A parabolic quantum dot with Rashba coupling and an exchange field

An electron in the continuum plane has H = ½π² + ½r² + 0.25(σ_xπ_y − σ_yπ_x) + ½σ_z, with π = p, Pauli matrices σ and ħ = m = e = 1. Enclose E, the second level with J = L_z + σ_z/2 = −5/2.

Bounds, including intermediate ones, are rounded outwards (lower ones down, upper ones up). Relative gaps come from the printed numbers.

With n₊ and n₋ circular quanta, L_z = n₊ − n₋ and the energy is 1 + n₊ + n₋ + ½σ_z. The coupling raises n₊ while turning ↑ to ↓, with the squared element 0.0625(n₊ + 1), and raises n₋ while turning ↓ to ↑, with 0.0625(n₋ + 1). The sector is a chain with energies aᵢ and bonds bᵢ from i to i + 1:
i | n₊, n₋, spin | aᵢ | bᵢ²
0 | 0, 2, ↓ | 2.5 | 0.1875
1 | 0, 3, ↑ | 4.5 | 0.0625
2 | 1, 3, ↓ | 4.5 | 0.25
3 | 1, 4, ↑ | 6.5 | 0.125
4 | 2, 4, ↓ | 6.5 | 0.3125
5 | 2, 5, ↑ | 8.5 | 0.1875
6 | 3, 5, ↓ | 8.5 | 0.375
7 | 3, 6, ↑ | 10.5 | 0.25

Cutting the chain gives upper bounds. For lower bounds, Cauchy–Schwarz trades each bond b of the tail for shifts −w and −b²/w of its two sites. If the tail then stays above ε, there are at most as many levels below ε as negative pivots dᵢ = aᵢ − ε − bᵢ²/dᵢ₊₁.

Keep 3 sites, with w alternating between 0.12 and 0.058 from b₂ on. Site 3 becomes 6.5 − 0.058 − 0.25/0.12 ≥ 4.358, and site 4 becomes 6.5 − 0.12 − 0.125/0.058 ≥ 4.224. Every two sites these rise by 1.5 and 0.92. At ε = 4.219:
  d₂ = 0.281 − 0.12 ≈ 0.161
  d₁ = 0.281 − 0.0625/0.161 ≈ −0.1072
  d₀ = −1.719 + 0.1875/0.1072 ≈ 0.030
With one negative pivot, E ≥ 4.219. The plain cut at ε = 4.297 has
  d₂ = 0.203
  d₁ = 0.203 − 0.0625/0.203 ≈ −0.104882
  d₀ = −1.797 + 0.1875/0.104882 ≈ −0.0093
With two negative pivots, E ≤ 4.297.

Keep 6 sites, with w alternating between 0.045 and 0.061 from b₅ on. Site 6 becomes 8.5 − 0.061 − 0.1875/0.045 ≥ 4.27233333, and site 7 becomes 10.5 − 0.045 − 0.375/0.061 ≥ 4.30745901. Every two sites these rise by 0.61 and 0.98. At ε = 4.22460545:
  d₅ = 4.27539455 − 0.045 ≈ 4.230395
  d₄ = 2.27539455 − 0.3125/4.230395 ≈ 2.2015244
  d₃ = 2.27539455 − 0.125/2.2015244 ≈ 2.21861571
  d₂ = 0.27539455 − 0.25/2.21861571 ≈ 0.1627116735
  d₁ = 0.27539455 − 0.0625/0.1627116735 ≈ −0.108720484
  d₀ = −1.72460545 + 0.1875/0.108720484 ≈ 0.00000056
With one negative pivot, E ≥ 4.22460545. The plain cut at ε = 4.22460614 has
  d₅ = 4.27539386
  d₄ = 2.27539386 − 0.3125/4.27539386 ≈ 2.202301179
  d₃ = 2.27539386 − 0.125/2.202301179 ≈ 2.21863504736
  d₂ = 0.27539386 − 0.25/2.21863504736 ≈ 0.16271196565
  d₁ = 0.27539386 − 0.0625/0.16271196565 ≈ −0.1087204843
  d₀ = −1.72460614 + 0.1875/0.1087204843 ≈ −0.00000014
With two negative pivots, E ≤ 4.22460614.

In exact arithmetic, with gaps relative to the oscillator energy 1:
sites | first w | lower | upper | relative gap | seconds
2 | 0.4 | 4.20 | 4.59 | 0.39 | 0.04
3 | 0.12 | 4.219 | 4.297 | 0.078 | 0.03
4 | 0.057 | 4.2245 | 4.2265 | 0.0020 | 0.04
5 | 0.074 | 4.224605 | 4.224668 | 6.3e-5 | 0.04
6 | 0.045 | 4.22460545 | 4.22460614 | 6.9e-7 | 0.04
8 | 0.041 | 4.22460546784 | 4.22460546791 | 7.0e-11 | 0.05

The eigenstate's weights on sites 0 to 5 are about 0.0178, 0.2819, 0.6656, 0.0338, 8.7e-4 and 1.5e-5 (uncertified). The unrounded weights of all sites give ⟨σ_z⟩ ≈ −0.368.

The lowest level at six values of J:
J | without the coupling | lower | upper
3/2 | 2.5 | 2.13252 | 2.13253
1/2 | 1.5 | 1.23545 | 1.23546
−1/2 | 0.5 | 0.46874 | 0.46876
−3/2 | 1.5 | 1.43844 | 1.43845
−5/2 | 2.5 | 2.40899 | 2.40900
−7/2 | 3.5 | 3.38033 | 3.38034
Of these, J = −1/2 is the lowest. Any other J has n₊ ≥ 2 or n₋ ≥ 4, so its quanta carry at least 2. Completing squares with a share 0.2 of that energy absorbs the coupling, and leaves at least 1 + 0.8·2 + min(0.5 − 0.0625/0.2, −0.5 − 0.0625/0.2) ≥ 1.787, so J = −1/2 is the ground state.